When does the tail 1/r⁴ − 1/r⁸ outside a hard core first bind in two dimensions, |m| = 1? Pointwise and averaged bounds

Take H = −∇² − g v(r) (ħ = 1, mass ½) in the continuum in two dimensions, with v(r) = 1/r⁴ − 1/r⁸ outside a hard core at r = 1, where the wavefunction vanishes. Bound states with |m| = 1 appear at g = g₁, g₂, …. Write the radial function at zero energy as f/r, and bound g₁ by iterating from f₀ = 1. Compare the start 1 − 1/r⁴, and the case of |m| = 2.

Bounds are rounded outwards (lower ones down, upper ones up), and Temple's parameter ρ is rounded down. Errors and gaps come from the printed numbers.

Let h = Gf be the bounded solution of −h″ + h′/r = v f with h(1) = 0. G has a positive kernel and eigenvalues 1/gⱼ, so g₁ lies between the extremes of f/Gf for any positive f (Collatz–Wielandt). Put fₙ₊₁ = Gfₙ.

v f₀ = 1/r⁴ − 1/r⁸
f₁ = 5/48 − 1/(8r²) + 1/(48r⁶)
f₀/f₁ has its minimum 1/(5/48) = 48/5 = 9.6 at r = ∞, and diverges at r = 1. Indeed f₀ − (48/5)f₁ = z²(6 − z⁴)/5 ≥ 0, with z = 1/r.
v f₁ = 5/(48r⁴) − 1/(8r⁶) − 5/(48r⁸) + 7/(48r¹⁰) − 1/(48r¹⁴)
f₂ = 37/5040 − 5/(384r²) + 1/(192r⁴) + 5/(2304r⁶) − 7/(3840r⁸) + 1/(8064r¹²)
f₁/f₂ has its minimum (5/48)/(37/5040) = 525/37 ≈ 14.189 at r = ∞, and has its maximum, from the slopes, (1/8)/(71/13440) = 1680/71 ≈ 23.662 at r = 1. Indeed f₁ − (525/37)f₂ = z²(1 − z²)(1698 − 402z² − 685z⁴ + 50z⁶ + 50z⁸)/28416 ≥ 0, with z = 1/r.
v f₂ = 37/(5040r⁴) − 5/(384r⁶) − 43/(20160r⁸) + 35/(2304r¹⁰) − 9/(1280r¹²) − 5/(2304r¹⁴) + 157/(80640r¹⁶) − 1/(8064r²⁰)
f₃ = 371807/812851200 − 37/(40320r²) + 5/(9216r⁴) + 43/(967680r⁶) − 7/(36864r⁸) + 3/(51200r¹⁰) + 5/(387072r¹²) − 157/(18063360r¹⁴) + 1/(2903040r¹⁸)
f₂/f₃ has its minimum (37/5040)/(371807/812851200) = 5967360/371807 ≈ 16.050 at r = ∞, and has its maximum, from the slopes, (71/13440)/(377/1290240) = 6816/377 ≈ 18.080 at r = 1. Then f₄ is found in the same way, but not written out.

G is symmetric, so aᵢ₊ⱼ = ∫₁^∞ v fᵢ fⱼ dr/r depends only on i + j, and each aₖ/aₖ₊₁ is a Rayleigh quotient above g₁.
a₀ = 1/4 − 1/8 = 1/8 = 0.125
a₁ = 5/192 − 1/48 − 5/384 + 7/480 − 1/672 = 71/13440 ≈ 0.005282738, a₀/a₁ = 1680/71 ≈ 23.66197
a₂ = 377/1290240 ≈ 0.0002921937, a₁/a₂ = 6816/377 ≈ 18.07958
a₃ ≈ 0.00001692449, a₂/a₃ = 67927860/3934529 ≈ 17.26455
a₄ ≈ 9.910446×10⁻⁷, a₃/a₄ ≈ 17.07743

Temple's inequality needs a number ρ ≤ g₂. Here Tr G = ∫₁^∞ r v (1 − 1/r²) dr/2 = 5/48 ≈ 0.10417, so g₁ ≤ a₁/a₂ ≤ 18.08 gives g₂ ≥ 1/(5/48 − 1/18.08) ≥ 20.4. Likewise Tr G² = 103/26880 ≈ 0.0038318 gives g₂ ≥ 35.9. With ρ = 35.9, g₁ ≥ (ρaₖ₊₁ − aₖ)/(ρaₖ₊₂ − aₖ₊₁) if the numerator is positive, and k = 0 gives about 0.0646503/0.00520702. The row for fₙ gives the extremes of fₙ₋₁/fₙ, and then Temple's lower and Rayleigh's upper bound from the unrounded moments up to a₂ₙ, each pair with its relative gap.

iterate | least ratio | greatest | gap/g₁ | Temple | Rayleigh | gap/g₁
f₁ | 9.6 | none | open | 12.4 | 18.1 | 34%
f₂ | 14.1 | 23.7 | 56% | 16.90 | 17.078 | 1.0%
f₃ | 16.04 | 18.1 | 12% | 17.0034 | 17.0155 | 0.071%
f₄ | 16.70 | 17.27 | 3.4% | 17.00974 | 17.01069 | 0.0056%

A validated node count gives 17.010274 < g₁ < 17.010275, and g₂ ≈ 60.13. Measured from the middle of that interval, the last step divided the least ratio's error by 3.1 and Rayleigh's by 13. Knowing g₂ ≥ 60.1 would raise Temple's bound at f₂ to 17.0031, and cut its error from 0.65% to 0.042%.

Starting instead from f₀ = 1 − 1/r⁴:
v f₀ = 1/r⁴ − 2/r⁸ + 1/r¹²
f₁ = 11/120 − 1/(8r²) + 1/(24r⁶) − 1/(120r¹⁰)
f₀/f₁ has its minimum 1/(11/120) = 120/11 ≈ 10.909 at r = ∞, and has its maximum, from the slopes, 4/(1/12) = 48 at r = 1. Indeed f₀ − (120/11)f₁ = z²(1 − z²)(15 + 4z² − z⁴ − z⁶)/11 ≥ 0, with z = 1/r.
v f₁ = 11/(120r⁴) − 1/(8r⁶) − 11/(120r⁸) + 1/(6r¹⁰) − 1/(20r¹⁴) + 1/(120r¹⁸)
f₂ = 1489/241920 − 11/(960r²) + 1/(192r⁴) + 11/(5760r⁶) − 1/(480r⁸) + 1/(3360r¹²) − 1/(34560r¹⁶)
f₁/f₂ has its minimum (11/120)/(1489/241920) = 22176/1489 ≈ 14.893 at r = ∞, and has its maximum, from the slopes, (1/12)/(253/60480) = 5040/253 ≈ 19.921 at r = 1.
a₀ = 1/4 − 3/8 + 1/4 − 1/16 = 1/16 = 0.0625
a₁ = 11/480 − 1/48 − 11/480 + 7/240 + 11/1440 − 13/840 + 7/2160 − 1/2640 = 1117/332640 ≈ 0.003357985, a₀/a₁ = 20790/1117 ≈ 18.61235
a₂ = 2801/14515200 ≈ 0.0001929701, a₁/a₂ = 536160/30811 ≈ 17.40158
So a₁/a₂ gives g₁ ≤ 17.41, an error of 2.3% instead of 6.4%, and f₁/f₂ lies between 14.8 and 20.0, a gap of 31% instead of 56%.

For |m| = 2, the radial function is f/r², −h″ + 3h′/r = v f with h(1) = 0, and aᵢ₊ⱼ = ∫₁^∞ v fᵢ fⱼ dr/r³. From f₀ = 1:
v f₀ = 1/r⁴ − 1/r⁸
f₁ = 1/15 − 1/(12r²) + 1/(60r⁶)
f₀/f₁ has its minimum 1/(1/15) = 15 at r = ∞, and diverges at r = 1. Indeed f₀ − 15f₁ = z²(5 − z⁴)/4 ≥ 0, with z = 1/r.
v f₁ = 1/(15r⁴) − 1/(12r⁶) − 1/(15r⁸) + 1/(10r¹⁰) − 1/(60r¹⁴)
f₂ = 161/57600 − 1/(180r²) + 1/(384r⁴) + 1/(900r⁶) − 1/(960r⁸) + 1/(11520r¹²)
f₁/f₂ has its minimum (1/15)/(161/57600) = 3840/161 ≈ 23.851 at r = ∞, and has its maximum, from the slopes, (1/15)/(19/14400) = 960/19 ≈ 50.526 at r = 1. Indeed f₁ − (3840/161)f₂ = z²(1 − z²)(95 − 25z² − 44z⁴ + 4z⁶ + 4z⁸)/1932 ≥ 0, with z = 1/r.
a₀ = 1/6 − 1/10 = 1/15 ≈ 0.06666667
a₁ = 1/90 − 1/96 − 1/150 + 1/120 − 1/960 = 19/14400 ≈ 0.001319444, a₀/a₁ = 960/19 ≈ 50.52632
a₂ = 131/3564000 ≈ 0.00003675645, a₁/a₂ = 9405/262 ≈ 35.89695
a₃ ≈ 1.1008784×10⁻⁶, a₂/a₃ = 7042560/210929 ≈ 33.38830
a₄ ≈ 3.3680828×10⁻⁸, a₃/a₄ ≈ 32.68561
Tr G² = 11/9600 ≈ 0.0011458 and g₁ ≤ a₁/a₂ ≤ 35.9 allow ρ = 51.9. Temple's quotient at f₂ is about 0.0000203791/(6.47157×10⁻⁷), so the moments give 31.49 ≤ g₁ ≤ 32.69, while f₁/f₂ lies between 23.8 and 50.6. These gaps are 3.7% and 83% of the node count's g₁ ≈ 32.33.